The ground state's angular momentum in a quantum ring in a non-uniform field

The Hamiltonian H = (−i∇ − A)² acts on the continuum ring 1/3 < r < 1, with ∂ψ/∂r = 0 at r = 1/3 and ψ = 0 at r = 1. The field is B = −4 + 4r², in the hole too, so A_φ = −2r + r³. Which angular factor e^(imφ) has the lowest level E, and what is E?

Bounds are rounded outwards (lower ones down, upper ones up). Gaps come from the printed numbers.

The enclosed flux is Φ = −2r² + r⁴ quanta, and sector m has the potential (m − Φ)²/r². Since −1 ≤ Φ ≤ −17/81, any m < −1 or m > 0 has a higher potential everywhere than the nearer of those two, and can't be lowest. Put r = 1/3 + (2/3)x and call the radial function f(x). For f > 0 obeying the boundary conditions, a sector's lowest level lies within the range of Hf/f (Barta). When its numerator and denominator are expanded in x^j(1 − x)^(n − j), with n the larger degree, Hf/f is a weighted mean of the ratios of their coefficients. Numerical solutions suggest separating the sectors at 9.4.

m = 0: Hf = [−(6561 + 13122x)f″ − 13122f′ + (1156 + 6392x + 10128x² − 32x³ − 9280x⁴ − 1920x⁵ + 1792x⁶ + 512x⁷)f]/(2916 + 5832x), with f′(0) = 0.
  f = (1 − x)(12 + 12x − 10x² + x³), f′ = −44x + 33x² − 4x³,
  Hf/f = (151278 + 550485x − 11636x² + 29194x³ − 103316x⁴ − 61976x⁵ + 45616x⁶ + 18784x⁷ − 6848x⁸ − 1664x⁹ + 256x¹⁰)/(17496 + 52488x + 20412x² − 27702x³ + 2916x⁴).
The ratios are 151278/17496 ≈ 8.65, 2063265/227448 ≈ 9.07, 11750239/1280124 ≈ 9.18, 37906926/4124682 ≈ 9.19, 77784354/8463690 ≈ 9.19, 106762752/11601306 ≈ 9.20, 99522756/10790658 ≈ 9.22, 62279442/6740334 ≈ 9.24, 25065936/2710422 ≈ 9.25, 5872095/634230 ≈ 9.26, 610173/65610 ≈ 9.30, all below 9.4.

m = −1: Hf = [−(6561 + 26244x + 26244x²)f″ − (13122 + 26244x)f′ + (16384 − 32768x − 8192x² + 40960x³ + 1024x⁴ − 20480x⁵ − 2048x⁶ + 4096x⁷ + 1024x⁸)f]/(2916 + 11664x + 11664x²).
  f = (1 − x)(13 + 13x − 15x³ + 9x⁴ − 2x⁵), f′ = −26x − 45x² + 96x³ − 55x⁴ + 12x⁵,
  Hf/f = (191789 + 785800x + 1839841x² + 280381x³ − 1205330x⁴ + 715920x⁵ − 457728x⁶ + 198144x⁷ + 150528x⁸ − 71168x⁹ − 19456x¹⁰ + 12800x¹¹ + 512x¹² − 1024x¹³)/(18954 + 94770x + 151632x² + 53946x³ − 74358x⁴ − 37908x⁵ + 40824x⁶ − 11664x⁷).
The ratios are 191789/18954 ≈ 10.12, 3279057/341172 ≈ 9.61, 26228983/2767284 ≈ 9.48, 127233086/13397562 ≈ 9.50, 412794870/43206372 ≈ 9.55, 941862303/98044668 ≈ 9.61, 1554134526/161155656 ≈ 9.64, 1879867764/194441796 ≈ 9.67, 1669795641/172395378 ≈ 9.69, 1078003647/111061692 ≈ 9.71, 492934491/50589684 ≈ 9.74, 151677198/15444594 ≈ 9.82, 28264788/2834352 ≈ 9.97, 2421009/236196 ≈ 10.25, all above 9.4.

So the ground state has m = 0. Polynomials fitted to flatten Hf/f about the numerical energies, checked exactly, for it and for m = −1, which lies about 0.535 higher:
degree | E ≥ | E ≤ | m = −1 level ≥ | ≤ | E's gap/splitting | seconds
3 | 8.1 | 10.5 | 8.5 | 13.4 | 4.5 | 0.005
4 | 8.75 | 9.19 | 8.9 | 12.6 | 0.82 | 0.009
6 | 9.06 | 9.18 | 9.54 | 9.79 | 0.22 | 0.02
8 | 9.117 | 9.130 | 9.642 | 9.677 | 0.024 | 0.02
11 | 9.12373 | 9.12406 | 9.6584 | 9.6597 | 6.2e-4 | 0.04
15 | 9.1238965 | 9.1238988 | 9.659001 | 9.659014 | 4.3e-6 | 0.06

The candidate sectors' lowest levels are about 9.659 (m = −1) and 9.124 (m = 0).

The lowest sector as B is scaled:
factor | m | lower | upper
0.3 | 0 | 8.3623 | 8.3624
0.55 | 0 | 8.5403 | 8.5404
0.85 | 0 | 8.8918 | 8.8919
1 | 0 | 9.1238 | 9.1239
1.1 | 0 | 9.2993 | 9.2994